Be³⁺ in a spherical cavity with a screening cloud and a Robin wall: Temple and Lehmann bounds

In atomic units, H = −½∇² − 4/r + 12 − 16r² acts in the 3D continuum region r < 0.5, with ∂ψ/∂r = −0.25ψ at r = 0.5. The terms after the first two are the potential of a uniform cloud of charge −4 that fills the ball. Enclose E, the lowest level with ℓ = 0. Levels are counted within that sector.

Bounds, including intermediate ones, are rounded outwards (lower ones down, upper ones up). Gaps and percentages come from the printed numbers.

If E < ρ ≤ E₂, the second level, then (H − E)(H − ρ) ≥ 0. That gives Temple's E ≥ ⟨H⟩ − variance/(ρ − ⟨H⟩) whenever ⟨H⟩ < ρ. A polynomial with one node whose local energy Hψ/ψ is proved to exceed 27.3 shows that E₂ does too. Rounding down, take ρ = 27.

Put r = ½x and write the radial function as f(x). On 0 < x < 1,
  Hf = [−2x f″ − 4f′ − (8 − 12x + 4x³)f]/x.
The measure is x² dx, and f needs f′(1) = −(1/8)f(1). The first three basis functions are
  f₁ = 9 − x,  Hf₁ = −68/x + 116 − 12x − 36x² + 4x³
  f₂ = 17x − 9x²,  Hf₂ = −68/x − 28 + 276x − 108x² − 68x³ + 36x⁴
  f₃ = 25x² − 17x³,  Hf₃ = −300 + 208x + 436x² − 204x³ − 100x⁴ + 68x⁵
i, j | ⟨fᵢ, fⱼ⟩ | ⟨fᵢ, Hfⱼ⟩ | ⟨Hfᵢ, Hfⱼ⟩
1, 1 | 227/10 | −4442/105 | 308324/315
1, 2 | 403/20 | −643/30 | 405866/315
2, 2 | 643/35 | 859/105 | 928816/495
1, 3 | 373/21 | −3292/315 | 1113688/1155
2, 3 | 2777/168 | 214/9 | 2020108/1155
3, 3 | 3817/252 | 4666/99 | 113864528/45045

Alone, f₁ has ⟨H⟩ = −8884/4767 ≈ −1.864 and variance 39.65. Subtracting 39.65/28.86 ≈ 1.374 gives E ≥ −3.24.
The 2×2 secular equation 71925ε² − 1778844ε − 5262476 = 0 has roots −2.6701 and 27.403 (rounded up), so E ≤ −2.6701. Lehmann's vector, which maximizes the Temple bound, is near
  f = 4f₁ − 3f₂ = 36 − 55x + 27x²,
  Hf = −68/x + 548 − 876x + 180x² + 220x³ − 108x⁴,
with ⟨H⟩ = −9329/4719 ≈ −1.9769 and variance 32.256. Subtracting 32.256/28.977 ≈ 1.1132 gives E ≥ −3.10.
The 3×3 secular equation ε³ − 132.936ε² + 2595.25ε + 8119.20 ≈ 0 has roots −2.7368, 27.399 and 108.28 (rounded up), so E ≤ −2.7368. Lehmann's vector is near
  f = 15f₁ − 14f₂ + 3f₃ = 135 − 253x + 201x² − 51x³,
  Hf = −68/x + 1232 − 3420x + 2280x² + 400x³ − 804x⁴ + 204x⁵,
with ⟨H⟩ ≈ −2.4114 and variance 10.18. Subtracting 10.18/29.41 ≈ 0.3461 gives E ≥ −2.758.

More polynomials close the gap, which is given relative to Δ = E₂ − E ≈ 30.1:
functions | Ritz upper | Temple with Ritz's vector | Lehmann lower | gap/Δ | seconds
1 | −1.8 | −3.3 | −3.3 | 0.050 | 0.002
2 | −2.67 | −3.14 | −3.09 | 0.014 | 0.003
3 | −2.736 | −2.784 | −2.756 | 6.6e-4 | 0.003
4 | −2.7396 | −2.7423 | −2.7414 | 6.0e-5 | 0.004
6 | −2.73978019 | −2.73978077 | −2.73978051 | 1.1e-8 | 0.007

At ρ = 27, raising the lower bound from −2.756 to −2.73978051 closes 81% of the 3-function gap.

The sector's lowest level of H + gr² is concave in g, with slope ⟨r²⟩. Local-energy bounds put it above −2.61331 at g = 1, above −2.86659 at g = −1 and below −2.73978 at g = 0. The two chords give 0.12647 ≤ ⟨r²⟩ ≤ 0.12681.